Mean-field theory and entanglement in the XY model in a field on a square

Each site has a spin ½ with Pauli matrices X, Y, Z, and a string is a product of these. Is the lowest energy of a product of single-site states also a lower bound on the lowest eigenvalue E₀?
  H = −3X₁X₂ − 3X₁X₄ − 3X₂X₃ − 3X₃X₄ − 3Y₁Y₂ − 3Y₁Y₄ − 3Y₂Y₃ − 3Y₃Y₄ − 2Z₁ − 2Z₂ − 2Z₃ − 2Z₄

Bounds are rounded outwards (lower ones down, upper ones up). Percentages come from the rounded numbers as printed.

Such a product, with Bloch vectors (xᵢ, yᵢ, zᵢ), has the energy E = −3x₁x₂ − 3x₁x₄ − 3x₂x₃ − 3x₃x₄ − 3y₁y₂ − 3y₁y₄ − 3y₂y₃ − 3y₃y₄ − 2z₁ − 2z₂ − 2z₃ − 2z₄. Each vector has length at most 1, so with one Lagrange multiplier for each site,
  L = 6(x₁² + y₁² + z₁²) + 6(x₂² + y₂² + z₂²) + 6(x₃² + y₃² + z₃²) + 6(x₄² + y₄² + z₄²) ≤ 24,
and completing the squares gives
  2E + L + 8/3 = (2/3)(3z₁ − 1)² + (2/3)(3z₂ − 1)² + (2/3)(3z₃ − 1)² + (2/3)(3z₄ − 1)² + (3/2)(2x₁ − x₂ − x₄)² + (3/2)(−x₂ + 2x₃ − x₄)² + 3(x₂ − x₄)² + (3/2)(2y₁ − y₂ − y₄)² + (3/2)(−y₂ + 2y₃ − y₄)² + 3(y₂ − y₄)².
So every product of single-site states, and every mixture of them, has E ≥ −(24 + 8/3)/2 = −40/3 ≥ −13.3334.

Now allow entanglement, and start from the state with X₁X₂ = Y₁Y₂ = X₃X₄ = Y₃Y₄ = 1. With c = cos θ and s = sin θ, U = exp(iθG/2) has U†PU = cP + i·sPG if P anticommutes with G. Apply U in turn for
  G = X₁Z₂Y₃, c₁ = 21/29, s₁ = −20/29
  G = Z₁Y₂X₄, c₂ = 21/29, s₂ = 20/29
Only products of the fixed strings have nonzero means in the starting state, so ⟨X₁X₂⟩ = ⟨X₃X₄⟩ = c₁ = 21/29, ⟨X₁X₄⟩ = ⟨X₂X₃⟩ = s₂ = 20/29, ⟨Y₁Y₂⟩ = ⟨Y₃Y₄⟩ = c₂ = 21/29, ⟨Y₁Y₄⟩ = ⟨Y₂Y₃⟩ = −s₁ = 20/29, ⟨Z₁⟩ = ⟨Z₂⟩ = ⟨Z₃⟩ = ⟨Z₄⟩ = 0. This gives ⟨H⟩ = −3·(21/29) − 3·(20/29) − 3·(20/29) − 3·(21/29) − 3·(21/29) − 3·(20/29) − 3·(20/29) − 3·(21/29) = −492/29 ≤ −16.9655. That is 27% deeper than the bound on products. So mean-field theory gives no lower bound, and every ground state is entangled.

On any set of mutually anticommuting strings P, Σ⟨P⟩² ≤ 1, because the operator Σ⟨P⟩P has the mean Σ⟨P⟩² and squares to that same number. These inequalities can be added with weights. The weighted sets
  1 × {X₂X₃, Y₁Y₂, Z₂}
  1 × {X₃X₄, Y₂Y₃, Z₃}
  1 × {X₁X₂, Y₁Y₄, Z₁}
  1 × {X₁X₄, Y₃Y₄, Z₄}
add up to ⟨X₁X₂⟩² + ⟨X₁X₄⟩² + ⟨X₂X₃⟩² + ⟨X₃X₄⟩² + ⟨Y₁Y₂⟩² + ⟨Y₁Y₄⟩² + ⟨Y₂Y₃⟩² + ⟨Y₃Y₄⟩² + ⟨Z₁⟩² + ⟨Z₂⟩² + ⟨Z₃⟩² + ⟨Z₄⟩² ≤ 4. By Cauchy–Schwarz, with each squared coupling divided by its coefficient in that sum,
  ⟨H⟩² ≤ 4·(9 + 9 + 9 + 9 + 9 + 9 + 9 + 9 + 4 + 4 + 4 + 4) = 352,
so all states have ⟨H⟩ ≥ −4√22 ≥ −18.7617.

Hence −18.7617 ≤ E₀ ≤ −16.9655, a gap of 11% of the trial energy's depth below the spectrum's mean (at 0). Numerically (uncertified) E₀ ≈ −16.9706, so the lower bound has over 99% of the slack.